A particle in a convex hexagon

The vertices are A(1, 0), B(4, 1), C(7, 4), D(5, 6), E(2, 5) and F(0, 2). Bound the lowest eigenvalue λ of the continuum −∇² with hard walls.

Bounds are rounded outwards (lower ones down, upper ones up), and mean energies are rounded up. Gaps and errors come from the printed bounds.

Each side has a linear function d that vanishes on it, and a point's distance from it is d/|∇d|.

side | function | length | value at (3, 3) | length/distance
AB | d₁ = 3y + 1 − x | √10 | 7 | 10/7
BC | d₂ = y + 3 − x | 3√2 | 3 | 2
CD | d₃ = 11 − x − y | 2√2 | 5 | 4/5
DE | d₄ = x + 13 − 3y | √10 | 7 | 10/7
EF | d₅ = 3x + 4 − 2y | √13 | 7 | 13/7
FA | d₆ = 2x + y − 2 | √5 | 7 | 5/7

The area is S = 23.5, the perimeter P = 19.237, and the last column adds up to Q = 8.2286. As 7d₂ + d₄ + 2d₅ = 42, the inradius is R ≤ 42/(7√2 + √10 + 2√13) ≤ 2.072. With j = 2.4048255… the first zero of J₀, the classical inequalities for convex regions give:

name | inequality | bound
Hersch | λ ≥ (π/2R)² | 0.5747
Makai | λ ≥ (πP/4S)² | 0.4133
Faber–Krahn | λ ≥ πj²/S | 0.7731
Pólya–Szegő | λ ≤ j²Q/2S | 1.013
Pólya | λ ≤ (πP/2S)² | 1.654

Next, |∇ψ|² = (2/3)(∂yψ)² + (1/7)(2∂xψ − ∂yψ)² + (1/21)(3∂xψ + 2∂yψ)². The longest chords in these directions are (14/3)×(0, 1) (between E and (2, 1/3)), 2×(2, −1) (between E and (6, 3)) and 2×(3, 2) (between C and A). On a chord t×v, the squared derivative along v costs at least π²/t², so λ ≥ π²(3/98 + 1/28 + 1/84) ≥ 0.7721.

Barta's bound is the infimum of −∇²φ/φ for a positive φ. With φ = d₁^0.2 d₂^0.8 d₃^0.8 d₄^0.5 d₅^0.6 d₆^0.7 that ratio is

1.6/d₁² + 0.32/d₂² + 0.32/d₃² + 2.5/d₄² + 3.12/d₅² + 1.05/d₆² − 1.28/(d₁d₂) + 0.64/(d₁d₃) + 2/(d₁d₄) + 2.16/(d₁d₅) − 0.28/(d₁d₆) + 3.2/(d₂d₄) + 4.8/(d₂d₅) + 1.12/(d₂d₆) − 1.6/(d₃d₄) + 0.96/(d₃d₅) + 3.36/(d₃d₆) − 5.4/(d₄d₅) + 0.7/(d₄d₆) − 3.36/(d₅d₆).

Exact Bernstein coefficients on 16 triangles show it to be at least 0.59. At (3.1, 3.4), where d = (8.1, 3.3, 4.5, 5.9, 6.5, 7.6), it is 0.5918. This bound is below Faber–Krahn's.

Crouzeix–Raviart elements prove λ₂ ≥ 1.70, so Temple's bound is mean − variance/(1.70 − mean). The trial states are d₁d₂d₃d₄d₅d₆ times a polynomial. The mean energy and variance below belong to the polynomial that is best for Temple, and Rayleigh's upper bound has its own.

degree | terms | mean | variance | Temple | Rayleigh | gap/Rayleigh | time
0 | 1 | 0.9591 | 0.40883 | 0.4072 | 0.9591 | 58% | 8 ms
1 | 3 | 0.9786 | 0.3934 | 0.4332 | 0.9501 | 54% | 9 ms
2 | 6 | 0.9714 | 0.3163 | 0.5372 | 0.9245 | 42% | 10 ms
4 | 15 | 1.0520 | 0.24763 | 0.6698 | 0.9175 | 27% | 20 ms
6 | 28 | 1.0991 | 0.223 | 0.7279 | 0.9152 | 20% | 20 ms
8 | 45 | 1.1260 | 0.2066 | 0.7660 | 0.91422 | 16% | 50 ms

Lehmann–Goerisch with 676 quintic finite-element functions gives 0.9134251 ≤ λ ≤ 0.9134258. Measured from the latter, Temple's error at degree 8 is about 190 times Rayleigh's. At B, with 153.4°, ψ grows as r^1.17, but these polynomials as r².